Relaxation rate of a birth–death process with self-repressed production

A count n = 0, 1, 2, … rises by one at rate b(n) = 40/(n + 2) (self-repressed production) and falls by one at rate d(n) = 2n + 0.5 min(n, 3) (decay + service). Bound the generator's gap Δ, with no cut-off on n.

Bounds are rounded outwards (lower ones down, upper ones up), and the constant B in Hardy's inequality is rounded up. Percentages come from the printed bounds.

For any observable f, the differences f(n+1) − f(n) decay under a tridiagonal matrix whose row n is −d(n), a(n) = b(n) + d(n+1), −b(n+1). Constants drop out, so its lowest level is Δ. A positive trial vector with successive ratios v(n) gives Chen's Barta-type bound Δ ≥ inf κ(n), κ = a(n) − d(n)/v(n−1) − b(n+1)v(n).
With v = 1, κ = (2n² + 10n + 52)/[(n + 2)(n + 3)] for n ≥ 3, and runs 55/6, 35/6, 4.5, 10/3, 62/21, 19/7, …. Its infimum is the limit n → ∞, so Δ ≥ 2.
With v = 8/7, κ = (28n³ + 385n² + 753n + 4670)/[112(n + 2)(n + 3)] for n ≥ 3, and runs 305/42, 4.717, 223/56, 3.318, 3.324, 3.4375, …. Its least value is at n = 3, so Δ ≥ 3.31.

From π(n+1)/π(n) = b(n)/d(n+1), the equilibrium π runs 0.0095, 0.076, 0.203, 0.271, 0.228, 0.132, 0.056, 0.018, 0.0046, …, with median 3. Hardy's inequality gives Δ ≥ 1/(4B), where B is the largest product of a tail's probability and the resistance Σ1/(πb) between it and the median. From the unrounded π, the largest on each side are 0.289 × 0.492 for n ≤ 2 and 0.212 × 1.12 for n ≥ 5. So Δ ≥ 1/(4 × 0.238) ≥ 1.05.

To force κ ≥ x, take p(n) = b(n+1)v(n) from the pivots p(n) = a(n) − x − b(n)d(n)/p(n−1):
n | b | d | a | p at x = 3.59, rounded down | at 3.6, up
0 | 20 | 0 | 22.5 | 18.91 | 18.9
1 | 40/3 | 2.5 | 55/3 | 12.98 | 12.97
2 | 10 | 5 | 17.5 | 10.05 | 10.05
3 | 8 | 7.5 | 17.5 | 7.939 | 7.93
4 | 20/3 | 9.5 | 109/6 | 6.599 | 6.581
5 | 40/7 | 11.5 | 269/14 | 5.666 | 5.629
6 | 5 | 13.5 | 20.5 | 4.996 | 4.909
7 | 40/9 | 15.5 | 395/18 | 4.565 | 4.312
8 | 4 | 17.5 | 23.5 | 4.575 | 3.667
9 | 40/11 | 19.5 | 553/22 | – | 2.2
10 | 10/3 | 21.5 | 161/6 | – | −9.342
As p(8) ≥ (5/4)b(9), continue with v = 5/4. Then κ(9 + j) − 3.59 ≥ (40j³ + 1151j² + 9593j + 23492)/[100(j + 11)(j + 12)] ≥ 0, so Δ ≥ 3.59. The pivot −9.342 shows that a finite block has a level at or below 3.6, so Δ ≤ 3.6.

The same two tests, with x optimized:
pivots kept | tail v | Δ ≥ | Δ ≤ | width over the best upper bound | seconds
2 | 8/7 | 3.31 | 14.3 | 306% | 0.09
4 | 11/9 | 3.40 | 6.70 | 92% | 0.08
6 | 8/7 | 3.582 | 4.28 | 19% | 0.08
7 | 9/8 | 3.5912 | 3.86 | 7.5% | 0.07
9 | 11/10 | 3.59633 | 3.620 | 0.66% | 0.07
11 | 11/10 | 3.59668 | 3.59755 | 0.024% | 0.08
13 | 11/10 | 3.59670 | 3.59673 | <0.001% | 0.09

So 3.59670 ≤ Δ ≤ 3.59673, a width of under 0.001% of the upper bound. Hardy reaches 29% of that bound, and v = 8/7 reaches 92%. The test function n has ⟨b⟩/Var n ≈ 8.07/2.16, about 1.04 times that bound (uncertified).